Bosons with density-assisted hopping on the kagome lattice at filling 1/2

Each site of the infinite kagome lattice (corner-sharing triangles) holds any number of bosons, n = b†b. A site has 4 neighbours.
H = −Σ_⟨ij⟩ K_ij + Σ u_i, with K_ij = b_i†b_j + 0.05b_i†(n_i + n_j)b_j + h.c. and u = 2n(n − 1).
Bound e, the lowest energy per site at mean density ⟨n⟩ = 1/2.

Bounds and percentage ranges are rounded outwards (lower ends down, upper ends up). Gaps and other percentages come from the printed numbers.

Anderson's bound writes H as a sum of overlapping cluster Hamiltonians h, each at least its lowest level. A chemical potential handles the density: replacing u by v = u + 3n shifts e by 1.5. Each h conserves N = Σ n, so small N can be diagonalized (levels at or near the minimum are rounded down, to certified floors). For the tail of large N, h is bounded by a sum of one-site floors, since K_ij ≤ κ_i + κ_j with κ = 0.95n + 0.1n².
A bond has h = −K₁₂ + ¼(v₁ + v₂). On |1, 1⟩, |2, 0⟩ (symmetrized) it is [3/2, −2.1; −2.1, 5/2]. For N = 0…2 the lowest levels are 0, −0.2501, −0.159. For whole n the floor is 0.4n² − 0.7n ≥ 0.6n − 1 on each end, so h ≥ 0.6N − 2, which is at least −0.2 from N = 3 on. So e ≥ −1.5 + 2 × (−0.2501) ≥ −2.001.

For the star of bonds around a site, let h be 0.54u + 1.52n at the centre, plus the mean of 0.46u + 1.51n − 2K over its 4 neighbours. For N = 0…5 the lowest levels are 0, −0.203, −0.296, −0.295, −0.204, −0.022, and none is below 0.251 from there to N = 9. For whole n the floor is 0.88n² − 1.46n ≥ 0.6n − 1.18 on the centre and 0.18n² − 0.3275n ≥ 0.6n − 1.1625 on each of 4 tips, so h ≥ 0.6N − 5.83, which is at least 0.17 from N = 10 on. The stars add up to H with u replaced by u + 3.03n, so e ≥ −1.515 − 0.296 ≥ −1.811.

Trial states bound e from above. The best Gutzwiller product of one-site states that was found has probabilities P(0), P(1), … ≈ 0.565, 0.373, 0.058, 0.004, <0.001, … with |⟨b⟩| = 0.69. From its unrounded amplitudes, on-site energy 0.2774 and hopping −1.9953 give e ≤ −1.717. Products of clusters of 2 sites, holding 1/4 of the bonds, give −1.721. Those of 3 sites, holding 1/2 of the bonds, give −1.726.

In the table, a cluster's bonds first have equal weights within a class, each with its share of its ends. Then each u, n and bond gets its own weight. The chemical potential is optimized for every entry. Sectors up to the listed N are certified one by one, on symmetric states, which hold the lowest level by Perron–Frobenius. A double star is a bond and every bond that touches it. A star's rim is the bonds among its tips. 'With all neighbours' adds every adjacent site, and all bonds among them. Gaps from the reweighted bounds to −1.726 are relative to T = 1.99, the size of the hopping energy in the cluster product.
clusters | sites | N ≤ | states in the largest sector | e ≥ (equal) | e ≥ (reweighted) | gap | seconds
bonds | 2 | 24 | 13 | −2.001 | −2.001 | 14% | 0.05
triangles | 3 | 5 | 5 | −1.861 | −1.861 | 6.8% | 0.02
stars | 5 | 9 | 71 | −1.811 | −1.811 | 4.3% | 0.1
stars with their rims | 5 | 8 | 92 | −1.815 | −1.811 | 4.3% | 0.09
double stars | 7 | 15 | 9176 | −1.792 | −1.790 | 3.2% | 2
bonds with all neighbours | 7 | 15 | 9176 | −1.798 | −1.790 | 3.2% | 2
triangles with all neighbours | 9 | 19 | 74856 | −1.789 | −1.777 | 2.6% | 40

Once averaged over the lattice's symmetries, a state has the same ⟨n⟩, ⟨u⟩ and ⟨K⟩ throughout each class, and reweighting exploits that. The optimum of the equally weighted triangles with all neighbours has these uncertified averages:
part | averages | its best share of the class's u or K
α: 3 sites of degree 4 | ⟨n⟩ = 0.49, ⟨u⟩ = 0.210 | 0.76
β: 6 sites of degree 2 | ⟨n⟩ = 0.51, ⟨u⟩ = 0.190 | 0.24
3 bonds α–α | ⟨K⟩ = 0.96 | 0.47
6 bonds α–β | ⟨K⟩ = 1.00 | 0.53
3 bonds β–β | ⟨K⟩ = 1.02 | <0.01
After reweighting, ⟨u⟩ = 0.217 on sites and ⟨K⟩ = 1.00 on bonds. Leaving the weights of n, of u or of the bonds unoptimized gives −1.785, −1.786 or −1.787. With all weights free, also making equivalent sites agree on every P(n) up to n = 4 adds nothing visible. At the reweighted optimum (−1.777) the 9-site cluster has N = 4 and 5 with weights 0.50 and 0.50, and P(n) ≈ 0.553, 0.396, 0.049, 0.002, <0.001, … on a site of degree 4, against 0.563, 0.378, 0.056, 0.003, <0.001, … in the cluster product. Thus −1.777 ≤ e ≤ −1.726, and the Gutzwiller bound is too high by 0.45% to 3.1% of T.

With the hopping scaled by s, using reweighted stars with their rims:
s | e ≥ | Gutzwiller e ≤ | its largest |⟨b⟩|
1/4 | −0.376 | −0.321 | 0.62
1/2 | −0.831 | −0.751 | 0.67
3/4 | −1.314 | −1.224 | 0.69
5/4 | −2.314 | −2.220 | 0.70
As e is concave in s, the true hopping energy at s = 1 is at least (−2.314 + 1.726)/0.25 = −2.352 and at most (−1.726 + 0.376)/0.75 = −1.8.